Heat-bath dynamics of sequences of 4 letters with forbidden neighbours

Each site of an infinite chain holds one of a, b, c, d. There may be no string bd, ca, cb, cc or dd. All allowed configurations have equal weight. At rate 1 each site is redrawn given all the others. Bound the generator's gap Δ in equilibrium.

All bounds are rounded outwards (lower ones down, upper ones up). The percentage width comes from the printed bounds, as does the percentage after “at least”, which is rounded down.

Minus the generator is H = Σhᵢ, with projectors hᵢ = 1 − (conditional average over site i). In each context, with a dot for that site, the odds of a:b:c:d are
1:1:0:1 in a·a a·b a·c
1:0:1:0 in a·d b·d d·d
1:1:0:0 in b·a b·b b·c d·a d·b d·c
Elsewhere its value is forced.
The moves connect all fillings of 3 or more sites, so only constants are invariant.

H² is H plus anticommutators, and only nearby ones can be negative. They obey {hᵢ,hⱼ} ≥ −c(hᵢ + hⱼ), with c the largest canonical correlation below 1 between the two sites, given the rest. The leading cases, one for each nonzero value:
context | joint weights | c²
a··a | [[1,1,0,1], [1,1,0,0], [0,0,0,1], [1,1,0,0]] | 5/9
b··a | [[1,1,0,1], [1,1,0,0], [0,0,0,1], [0,0,0,0]] | 1/2
So c ≤ 0.746: H² ≥ (1 − 2c)H has coefficient −0.492 and fails.

The transfer matrix on a, b, c, d is [[1,1,1,1], [1,1,1,0], [0,0,0,1], [1,1,1,0]]. From x²(x² − 2x − 2) = 0 its top eigenvalue is 1 + √3, with left vector (1, 1, 1, 0.7321) and right (1, 0.7321, 0.2679, 0.7321). Unrounded, these give P(aa) = 0.14434, P(ab) = 0.10566, P(ac) = 0.03868, P(ad) = 0.10566, P(ba) = 0.14434, P(bb) = 0.10566, P(bc) = 0.03868, P(cd) = 0.10566, P(da) = 0.10566, P(db) = 0.07735, P(dc) = 0.02831.

Upper bounds. A test function Σₓe^(ikx)uₓ gives Δ ≤ f/S, its Dirichlet form over its variance, per site. Below, [w] is 1 where the string w occurs and 0 elsewhere. For u = [c] − [d] at k = π, f sums probability × rate × |change|² over one direction of each move that contributes: (c→a) 0.1057 × 1/2 × 1; a(d→a) 0.1057 × 1/3 × 1; a(d→b) 0.1057 × 1/3 × 1. S is the Fourier sum of the covariances at all distances, and both come from unrounded values. The best few distinct bounds from each length of string, with k the best multiple of π/2 or π/3 for each u:
u | mean | covariance at distance 0, 1, … | k | S | f | Δ ≤
[c] | 0.106 | 0.0945, −0.0112, 0.00299 | π | 0.125 | 0.0528 | 0.423
[d] | 0.211 | 0.167, −0.0447, 0.0120 | π | 0.28868 | 0.070442 | 0.245
[a] − [d] | 0.183 | 0.572, −0.100, 0.0269 | π | 0.847 | 0.356 | 0.421
[c] − [d] | −0.106 | 0.306, −0.145, 0.0389 | π | 0.702 | 0.123 | 0.176
[cd] | 0.106 | 0.0945, −0.0112, 0.00299 | π | 0.125 | 0.0528 | 0.423
[dc] | 0.0283 | 0.0275, −0.000802, 0.00299 | π | 0.0373 | 0.0236 | 0.633
Optimizing u on 2, 3, 4, 5 sites (7, 19, 52, 142 parameters, 0.1 s) gives Δ ≤ 0.1561, 0.15288, 0.152703, 0.152700 at k = π.

Lower bounds. Let εₘ be the least nonzero level of m consecutive terms with the worst fixed boundary. Terms more than 1 apart commute, so their products are ≥ 0, and ‖h‖ ≤ 1. Squaring the block and adding its translates, as Knabe did, then gives Δ ≥ (mεₘ − 1)/(m − 1), which no length below makes positive. Gosset and Mozgunov's weights j(m + 1 − j) on the terms give (35/32)(ε₅ − 1/7) at m = 5. A semidefinite program also finds a γ for which H² − γH splits into positive m-term pieces and positive distant products, so Δ ≥ γ.
m | largest matrix | εₘ ≥ | that boundary | Gosset–Mozgunov | unknowns in the program | γ | seconds
2 | 8 | 0.2546 | a…a | none | 18 | 0.0882 | 0.04
3 | 22 | 0.2019 | a…a | none | 205 | 0.1499 | 0.09
4 | 60 | 0.1831 | a…a | none | 1716 | 0.152662 | 2
5 | 164 | 0.1734 | a…a | 0.0334 | – | not run | 0.07

So 0.152662 ≤ Δ ≤ 0.152700, a width of 0.025% of the upper bound. The level ε₅ exceeds Δ by at least 13%.